Beyond T2 with three-electron density matrices: thionyl fluoride (SOF₂) with S–F at 2.8 Å, (6e, 6o)

The model geometry is Cs, with these bond lengths in Å: each S–F 1.62; S–O 1.44. Angles: F1–S–F2 93°, F1–S–O 107°. From there S–F1 and S–F2 are set to 2.8 Å, the pieces moving rigidly. H is the Coulomb Hamiltonian of 6 electrons in the 6 natural orbitals of a ¹A′ CASSCF/cc-pVDZ solution, with 18 inner orbitals (12 a′, 6 a″) kept full. This finite model is defined by its integrals in double precision, and its lower bounds say nothing about the continuum.

Orbitals (Cs labels; main atomic weights; outer means beyond the valence shells):
1 (a′): π(S–O); O 2p 60%, S 3p 38%
2 (a″): σ(S–F); F 2p 53%, S 3p 30%
3 (a′): σ(S–F); F 2p 58%, S 3p 23%
4 (a″): mixed; F 2p 46%, S 3p 38%
5 (a′): mixed; F 2p 41%, S 3p 38%
6 (a′): outer O p

The determinant Φ with occupations |222000⟩ lies at −670.7376 hartree. E is H's lowest singlet eigenvalue, in millihartree (mEh) from there, and −E will be called the correlation energy. How much of the gap that the two-electron conditions leave do the four three-electron conditions close, and which of them matter?

Energy bounds are rounded outwards (lower ones down, upper ones up). The gaps and percentages that follow come from the printed numbers.

⟨H⟩ is linear in the one- and two-electron density matrices (the moments), so its minimum under conditions that every state obeys is a lower bound, here certified in interval arithmetic. The minimizing moments are called the optimum. With annihilators a, occupations n = a†a and their total N, ⟨B†B⟩ ≥ 0 for any linear combination B of monomials aa (D), a†a† (Q) or a†a (G). For aaa (T1) or a†aa (T2), the three-electron terms cancel in ⟨B†B + BB†⟩ ≥ 0. The moments are spin-invariant, and obey the sum rules ⟨X(N − 6)⟩ = ⟨XS_z⟩ = 0 for X = 1 or a†a.

Full CI (95 ¹A′ functions) gives a state Ψ with the leading weights |222000⟩ 0.430, |211110⟩ 0.215, |220020⟩ 0.114, |202200⟩ 0.105, |200220⟩ 0.091, |220200⟩ 0.021. With such a weight, Φ may lie well above the Hartree–Fock determinant, which would make relative gaps look smaller. Ψ proves E ≤ −364.9751 and is numerically exact, so a lower bound's gap to that is its own slack. With two-electron moments alone:
conditions | E ≥ | gap | gap over −E | seconds
DQG | −371.34 | 6.3649 | 1.7% | 0.08
DQG+T1 | −367.16 | 2.1849 | 0.60% | 0.2
DQG+T1+T2 | −365.236 | 0.2609 | 0.071% | 0.6

T1 and T2 each ask only that a sum of two squares be positive. With three-electron moments as further unknowns, each square can be held positive alone: ⟨B†B⟩ ≥ 0 for B of type aaa (D3) and a†a†a† (Q3), which add up to T1, and a†aa (E3) and a†a†a (F3), which add up to T2. The sum rules, now also with X = a†a†aa, tie the 20 electron triples to the 15 pairs. The unknowns grow from 204 to 1,579, and the new conditions are matrices of these sizes, by spatial symmetry.
operators | a′ | a″
D3, Q3, spin 1/2 | 36 | 34
D3, Q3, spin 3/2 | 8 | 12
E3, F3, spin 1/2 | 112 | 104
E3, F3, spin 3/2 | 44 | 46

Each line below adds some of them to DQG+T1+T2. An eigenvalue is the least value of a condition's mean square over B with coefficients of norm 1, and the last column has those below −10⁻⁵ of the conditions left out, at the optimum found. That optimum is uncertified. Its three-electron moments do not enter ⟨H⟩ and need not be unique, so one violated inequality can sometimes be mended at no cost, even where the whole condition cannot.
added | E ≥ | gap over −E | share of the DQG+T1+T2 gap closed | seconds | eigenvalues
D3 and Q3 | −365.1525 | 0.049% | 32% | 4.7 | E3 −0.0038, F3 −0.0036
E3 | −365.0181 | 0.012% | 84% | 5.7 | D3 −0.00002, Q3 −0.00038, F3 −0.00042
F3 | −364.9915 | 0.0045% | 94% | 5.9 | D3 −0.00014, Q3 −0.00002, E3 −0.00020
E3 and F3 | −364.9771 | 0.00055% | 99.2% | 7.6 | –
all four | −364.9766 | 0.00041% | 99.4% | 8.2 | –

With D3 and Q3, the optimum violates E3, for example on orbitals 2, 3 [σ(S–F)] and 4, 5 [mixed]. Take B₁ = a†₃↓a₅↑a₄↑, B₂ = a†₂↓a₄↑a₂↑, B₃ = a†₄↓a₄↑a₂↑ and B₄ = a†₃↓a₄↑a₃↑.
rounded mean of | Ψ | optimum
B₁†B₁ = (1−n₃↓)n₄↑n₅↑ = n₄↑n₅↑ − n₃↓n₄↑n₅↑ | 0.09321 | 0.09091
B₂†B₂ = n₂↑(1−n₂↓)n₄↑ | 0.06713 | 0.06764
B₃†B₃ = n₂↑n₄↑(1−n₄↓) | 0.06713 | 0.06727
B₄†B₄ = n₃↑(1−n₃↓)n₄↑ | 0.03846 | 0.03894
B₁†B₂ = −n₄↑a†₂↓a†₅↑a₃↓a₂↑ | −0.00722 | −0.00793
B₁†B₃ = −n₄↑a†₄↓a†₅↑a₃↓a₂↑ | 0.07821 | 0.07765
B₁†B₄ = −(1−n₃↓)n₄↑a†₅↑a₃↑ | 0.01105 | 0.01004
B₂†B₃ = −n₂↑n₄↑a†₄↓a₂↓ | 0.00000 | −0.00007
B₂†B₄ = n₄↑a†₂↑a†₃↓a₃↑a₂↓ | −0.04953 | −0.05014
B₃†B₄ = −n₄↑a†₂↑a†₃↓a₄↓a₃↑ | 0.00578 | 0.00532
For B = 4B₁ + 3B₂ − 5B₃ + 4B₄, the last column gives ⟨B†B⟩ = 16×0.09091 + 9×0.06764 + 25×0.06727 + 16×0.03894 − 24×0.00793 − 40×0.07765 + 32×0.01004 + 30×0.00007 − 24×0.05014 − 40×0.00532 = −0.02099, against 0.02114 in Ψ. T2 lets this pass, because the optimum's ⟨BB†⟩ is about 1.9, which makes up for it. Imposing this 4×4 block alone gives E ≥ −365.1497, closing 1.6% of the gap of that rung.

The optima can be compared with Ψ. In this selection, n with no arrow counts both spins, and S is an orbital's spin.
rounded mean of | Ψ | all four | DQG+T1+T2 | DQG
n₁ | 1.980 | 1.980 | 1.980 | 1.977
n₂ | 1.367 | 1.367 | 1.366 | 1.382
n₃ | 1.319 | 1.319 | 1.323 | 1.343
n₄ | 0.662 | 0.662 | 0.661 | 0.641
n₅ | 0.660 | 0.660 | 0.658 | 0.643
n₆ | 0.013 | 0.013 | 0.013 | 0.015
a†₅↑a†₅↓a₃↓a₃↑ | −0.320 | −0.320 | −0.318 | −0.337
a†₄↑a†₄↓a₂↓a₂↑ | −0.318 | −0.318 | −0.316 | −0.339
a†₄↑a†₄↓a₃↓a₃↑ | −0.124 | −0.124 | −0.124 | −0.136
S₂·S₃ | −0.149 | −0.149 | −0.152 | −0.161
S₄·S₅ | −0.148 | −0.148 | −0.152 | −0.165

So −364.9766 ≤ E ≤ −364.9751. The three-electron conditions divide the gap by about 0.2609/0.0015 = 174, for 14 times the run time.